Anharmonic zero-point energy of HSbF

In dimensionless normal coordinates q ∈ ℝ³, without rotational and Coriolis terms, model HSbF by H = Σωᵢ(pᵢ² + qᵢ²)/2 + V₃ + V₄ + 0.4Σqᵢ⁶, with pᵢ = −i∂ᵢ. In cm⁻¹, ω₁ = 1892 (Sb–H stretch), ω₂ = 657 (bend) and ω₃ = 593 (Sb–F stretch), and

V₃ = −184q₁³ + 137q₁q₂² − 34q₁q₂q₃ − 19q₂³ − 15q₂²q₃ − 30q₃³,
V₄ = 23q₁⁴ − 67q₁²q₂² − 0.64q₁²q₃² + 6.3q₂⁴ + 1.2q₂²q₃² + 2.1q₃⁴.

These are the leading terms, rounded, of a fit to B3LYP/def2-TZVPP gradients, and the sextic wall is added by hand. Bound the lowest eigenvalue E. All claims are about this model, not about experiment.

Bounds, including any figure marked "at least", are rounded outwards (lower ones down, upper ones up), and the threshold for t is rounded up. Widths and percentages come from the printed numbers.

The wall is needed. Without it, the potential along q = t(1, 1, 0) is 1274.5t² − 66t³ − 37.7t⁴, negative beyond t = 5.01, so a wave packet moved out there has arbitrarily low energy.

The harmonic ground state has energy 1571, plus ¾(23 + 6.3 + 2.1) + ¼(−67 − 0.64 + 1.2) = 6.94 from V₄ and 2.25 from the wall. So E ≤ 1580.19. At second order, V₃'s mean slopes lower this by 207.5²/3784 + 28.5²/1314 + 52.5²/1186 = 14.32, and its three-quantum states by 6.53 (4.47 from q₁³). The result, 1559.34, is no bound.

For polynomials Wᵢ(q), ‖(∂ᵢ + Wᵢ)ψ‖² ≥ 0 says that pᵢ² ≥ ∂ᵢWᵢ − Wᵢ². So E ≥ L if the potential plus Σωᵢ(∂ᵢWᵢ − Wᵢ²)/2 − L is a sum of squares. A semidefinite program finds W and a Gram matrix of size 20, which are then made exact and checked. The slack is the distance from L to the best upper bound, 1560.12, relative to the 20.1 by which the harmonic state lies above that.

terms in Wᵢ | coefficients | L | slack | time
linear | 12 | 1032.8 | 2620% | 100 ms
linear, and qᵢ², qᵢ³ | 18 | 1436.2 | 617% | 100 ms
any quadratic (without qᵢ³) | 30 | 1261.9 | 1480% | 100 ms
cubic in qᵢ and one other mode | 48 | 1548.6 | 57% | 100 ms
any cubic | 60 | 1557.7 | 12% | 200 ms

Ritz's method gives E ≤ 1566.18 with up to 2 quanta (10 states), 1560.18 with up to 4 quanta (35 states), 1560.13 with up to 6 quanta (84 states) and 1560.12 with up to 14 quanta (680 states).

The last certificate's largest terms are

W₁ ≈ 0.996q₁ − 0.095q₁² − 0.079 + 0.037q₂² − 0.019q₁q₂²
W₂ ≈ 0.992q₂ + 0.1q₁q₂ − 0.044q₁²q₂ − 0.031 − 0.028q₂²
W₃ ≈ 1.003q₃ − 0.058 − 0.05q₃² − 0.013q₁q₂ − 0.009q₂²

To first order, −184q₁³ calls for 3·(−184)/5676 = −0.097 as the coefficient of q₁² in W₁; the optimum has −0.095. The dual program is a relaxation: it minimizes the energy over moments of q that obey just these inequalities. The next table gives the fall in L when one Wᵢ alone is kept linear, and uncertified moments for linear W / cubic W / the best Ritz state.

mode | loss | ⟨q⟩ | ⟨q²⟩ | ⟨q⁴⟩
1 (1892) | 260 | −0.007 / 0.110 / 0.108 | 0.773 / 0.530 / 0.526 | 17.03 / 0.76 / 0.85
2 (657) | 13 | 0.125 / 0.045 / 0.045 | 1.107 / 0.510 / 0.508 | 30.46 / 0.80 / 0.77
3 (593) | 22 | 0.045 / 0.087 / 0.086 | 0.575 / 0.509 / 0.507 | 4.10 / 0.78 / 0.78

Of the first row's slack, the second row (one-mode terms) removes 77%, and the fourth (those and pairs of modes) 98%. For this model of HSbF, 1557.7 ≤ E ≤ 1560.12, a width of 0.16% of E. The harmonic value 1571 is too high by at least 10, and the second-order one is not excluded. With the wall raised from 0.4, the same methods give [1561.1, 1565.1] (width 4.0) at 1.2 and [1571.1, 1580.4] (width 9.3) at 4.

Gaps and ratios use the printed bounds unless stated. Intermediate decimals and uncertified values are each rounded from full precision. The final lower bound is the row 'any cubic', and needs its whole certificate, not just the terms printed.